An exciton in a square quantum well

An electron and a hole with m_h/m_e = 3 lie between hard walls at z = 0 and 0.25. With p their relative momentum in the plane and r their distance, H = ½p² − 0.375∂²/∂z_e² − 0.125∂²/∂z_h² − 1/r, in effective atomic units. In the continuum, enclose E, the second level with L_z = 0 that is even about the midplane, measured from 8π².

Bounds are rounded outwards (lower ones down, upper ones up), with the costs Δ rounded down, and θ and the lowest K up. Percentages come from the printed bounds, and the one after “at most” is rounded up.

With ρ the distance in the plane, 1/r ≤ 1/ρ gives the two-dimensional level n = 3/2, E ≥ −2/9.

Subband n is sin(nπz/0.25). The next six pairs of electron and hole subbands of even parity, (1, 3), (2, 2), (1, 5), (2, 4), (3, 1) and (3, 3), cost 2, 3, 6, 6, 6 and 8 times 8π² more than the lowest, or at least Δ = 157, 236, 473, 473, 473 and 631. Hydrogen's ground state gives ⟨1/r⟩ ≤ √(2⟨K⟩) for the whole kinetic energy K. The ratio of that bound to K's excess over the threshold falls as K grows. So in the higher subbands it is greatest at their lowest K, about 237, where it's √474/157 ≤ θ = 0.14. So 0.86Δ is left after the attraction. Let V(ρ) be the elements of 1/r from the lowest subband, with V₁ the diagonal one. Keeping that subband alone, the planar well of depth V₁ bounds E from above. Completing a square with each higher subband's remaining cost gives the deeper well W = V₁ + ΣV²/(0.86Δ), which bounds it from below. The table shows three of the V. Its W sums five, unrounded, and charges the rest of the variance to the sixth Δ.
ρ | 1/ρ | V₁ | V to (1, 3) | V to (2, 2) | V to (1, 5) | variance of 1/r | W | 1/ρ + 0.001
0.01 | 100 | 32.1 | −6.7 | 13 | −0.14 | 650 | 34.1 | 100
0.02 | 50.0 | 24.1 | −4.2 | 7.9 | −0.13 | 180 | 24.7 | 50.0
0.05 | 20.0 | 14.5 | −1.6 | 2.9 | −0.099 | 17 | 14.6 | 20.0
0.1 | 10.0 | 8.75 | −0.52 | 0.92 | −0.053 | 1.5 | 8.76 | 10.0
0.2 | 5.00 | 4.78 | −0.11 | 0.19 | −0.016 | 0.062 | 4.79 | 5.00
0.5 | 2.00 | 1.98 | −0.0090 | 0.015 | −0.0016 | 4.1e-4 | 1.98 | 2.00
1 | 1.00 | 0.998 | −0.0012 | 0.0020 | −2.1e-4 | 6.9e-6 | 0.998 | 1.00
2 | 0.500 | 0.500 | −1.5e-4 | 2.5e-4 | −2.7e-5 | 1.1e-7 | 0.500 | 0.501
4 | 0.250 | 0.250 | −1.9e-5 | 3.2e-5 | −3.4e-6 | 1.7e-9 | 0.250 | 0.251
10 | 0.100 | 0.100 | −1.2e-6 | 2.0e-6 | −2.2e-7 | 7.1e-12 | 0.100 | 0.101
The last column is proved to exceed W, so E ≥ −0.001 − 1²/(2·1.5²) ≥ −0.224, which gains nothing. The mean squared separation along z is 0.0625·(1/6 − 1/π²) ≈ 0.00408, so far out V₁ ≈ 1/ρ − 0.00204/ρ³.

Fine staircases put V₁'s level between −0.203460 and −0.203277, so E ≤ −0.203277. All the V² add up to the variance of 1/r in the lowest subband, so W's sum can stop after a few terms, with the remainder charged to the next Δ:
terms | next Δ | lower | gap/binding | seconds
0 | 157 | −0.204142 | 0.43% | 0.8
1 | 236 | −0.203931 | 0.32% | 0.8
2 | 473 | −0.203785 | 0.25% | 0.8
3 | 473 | −0.203785 | 0.25% | 0.8
5 | 631 | −0.203755 | 0.24% | 0.7
So one subband misses at most 0.24% of the binding energy, which is taken at the upper bound. The staircases' own error is 38% of the last gap.

The one-subband state has ⟨ρ⟩ ≈ 3.81 and ⟨V₁⟩ ≈ 0.393, and ⟨V²⟩/Δ is 0.0072/157 ≈ 4.6e-5 for (1, 3), 0.025/236 ≈ 1.1e-4 for (2, 2), 1.9e-5/473 ≈ 4.0e-8 for (1, 5), 0.0025/473 ≈ 5.3e-6 for (2, 4) and 0.0072/473 ≈ 1.5e-5 for (3, 1) (uncertified).

Scaling the width, with each E measured from its own subband:
width | θ | lower | upper | gap/binding
0.075 | 0.042 | −0.214990 | −0.214852 | 0.064%
0.15 | 0.083 | −0.209539 | −0.209286 | 0.12%
0.2 | 0.12 | −0.206482 | −0.206125 | 0.17%
0.25 | 0.14 | −0.203755 | −0.203277 | 0.24%
0.3 | 0.17 | −0.201300 | −0.200677 | 0.31%